The mixture A₅B₄C₂ in a one-dimensional trap, with Gaussian forces

Five bosons A of mass 1, four bosons B of mass 1 and two bosons C of mass 6 move in ℝ, each with p²/2m + ½mx² (ħ = ω = 1). A pair at distance r has V = −0.4 exp(−r²) for AA, V = 0.2 exp(−r²) for AB, V = −0.2 exp(−r²) for AC, V = 0 for BB, V = 0.4 exp(−r²) for BC and V = −0.4 exp(−r²) for CC. E is the ground-state energy.

Bounds, including those on the pairs' levels, are rounded outwards (lower ones down, upper ones up). The gap and percentages come from the printed numbers.

The total mass is 5 + 4 + 12 = 21. Post's identity makes H − 1/2 a sum of pair terms ½wp² + ½kr² + V, with k = mm′/21 and w = (m + m′)²/(21mm′). Bazley's projection certifies their levels.
pair | number | k | w | √(wk) | first order | level ≥
AA | 10 | 1/21 | 4/21 | 0.09524 | 0.0476 − 0.2309 | −0.2317
AB | 20 | 1/21 | 4/21 | 0.09524 | 0.0476 + 0.1155 | 0.1399
AC | 10 | 2/7 | 7/18 | 0.3333 | 0.1667 − 0.1359 | 0.0266
BB | 6 | 1/21 | 4/21 | 0.09524 | 0.0476 + 0 | 0.0476
BC | 8 | 2/7 | 7/18 | 0.3333 | 0.1667 + 0.2717 | 0.4165
CC | 1 | 12/7 | 4/21 | 0.5714 | 0.2857 − 0.3464 | −0.0638
So E ≥ 0.5 − 10 × 0.2317 + 20 × 0.1399 + 10 × 0.0266 + 6 × 0.0476 + 8 × 0.4165 − 0.0638 = 4.8008.

The internal kinetic energy of A₅, B₄ and C₂ can be reshared, since any normalized mix of pᵢ − P/N, pⱼ − P′/N′ and two species' relative momentum is conjugate to r, with P and P′ their total momenta. A share s from N bosons of total mass M gives like pairs w = 4s/M, and n unlike pairs √w = Σ√(s(N − 1)²/Mn) + √((M + M′)²/21MM′n). A gives 0.567 (was 5/21) to AA, 0.055 (was 4/21) to AB and 0.378 (was 4/7) to AC; B gives 0.28 (was 5/21) to AB, 0.33 (was 4/21) to BB and 0.39 (was 4/7) to BC; C gives 0.311 (was 5/21) to AC, 0.063 (was 4/21) to BC and 0.626 (was 4/7) to CC (0.93 s to optimize).
pair | w, rounded down | √(wk) | first order | level ≥
AA | 0.567 × 4/5 ≥ 0.45360 | 0.1470 | 0.0735 − 0.1979 | −0.1639
AB | [√(0.055 × 4/25) + √(0.28 × 9/80) + √(27/2800)]² ≥ 0.13652 | 0.08063 | 0.0403 + 0.1219 | 0.1342
AC | [√(0.378 × 8/25) + √(0.311 × 1/120) + √(289/12600)]² ≥ 0.30266 | 0.29407 | 0.1470 − 0.1404 | 0.0023
BB | 0.33 × 1 ≥ 0.33000 | 0.12536 | 0.0627 + 0 | 0.0626
BC | [√(0.39 × 9/32) + √(0.063 × 1/96) + √(2/63)]² ≥ 0.28620 | 0.2860 | 0.1430 + 0.2828 | 0.4012
CC | 0.626 × 1/3 ≥ 0.20866 | 0.59808 | 0.2990 − 0.3444 | −0.0485
Now E ≥ 0.5 − 10 × 0.1639 + 20 × 0.1342 + 10 × 0.0023 + 6 × 0.0626 + 8 × 0.4012 − 0.0485 = 5.1047.

From above take exp(−½Σar²), with a = 0.14 for AA, 0.0088 for AB, 0.37 for AC, 0.057 for BB, 0.17 for BC and 2 for CC. A pair has ⟨r²⟩ = (1/2)R and ⟨exp(−r²)⟩ = (1 + R)^(−1/2), where R is its resistance in a network of conductances a. Modes within A have stiffness 5 × 0.14 + 4 × 0.0088 + 2 × 0.37 = 1.4752, within B have stiffness 5 × 0.0088 + 4 × 0.057 + 2 × 0.17 = 0.612 and within C have stiffness 5 × 0.37 + 4 × 0.17 + 2 × 2 = 6.53. Energies are rounded up.
pair | R | (1/4)a(1/m + 1/m′) | (1/4)kR | ⟨V⟩ | all such pairs
AA | 2/1.4752 ≈ 1.3557 | 0.07000 | 0.01614 | −0.26061 | −1.74470
AB | (4/5)/1.4752 + (3/4)/0.612 + 1/1.170 ≈ 2.622 | 0.00440 | 0.03122 | 0.10509 | 2.81420
AC | (4/5)/1.4752 + (1/2)/6.53 + 1/3.856 ≈ 0.8782 | 0.10792 | 0.06273 | −0.14593 | 0.24720
BB | 2/0.612 ≈ 3.268 | 0.02850 | 0.03891 | 0 | 0.40446
BC | (3/4)/0.612 + (1/2)/6.53 + 1/1.528 ≈ 1.95651 | 0.04959 | 0.13976 | 0.23264 | 3.37592
CC | 2/6.53 ≈ 0.30628 | 0.16667 | 0.13127 | −0.34997 | −0.05203
With the centre of mass, E ≤ 5.5451.

So 5.1047 ≤ E ≤ 5.5451. The gap 0.4404 is 5.3% of the trial state's Σ|⟨V⟩| = 8.38, and resharing closed 41% of Post's. Gaussians of the unrounded widths overshoot the reshared levels by totals of 0.0307 for AA, 0.3025 for AB, 0.0066 for AC, 0.0093 for BB, 0.0622 for BC and 0.0001 for CC, leaving 0.0290 for the trial state's extra kinetic energy and rounding. Whether E is above the free 5.5 stays open.

Changing only AB gives:
V for AB | A's share to AB | Post | reshared | upper
−0.2 exp(−r²) | 0.204 | 0.346 | 0.736 | 0.929
0.1 exp(−r²) | 0.036 | 4.002 | 4.324 | 4.464
0.4 exp(−r²) | 0.124 | 5.720 | 6.011 | 7.554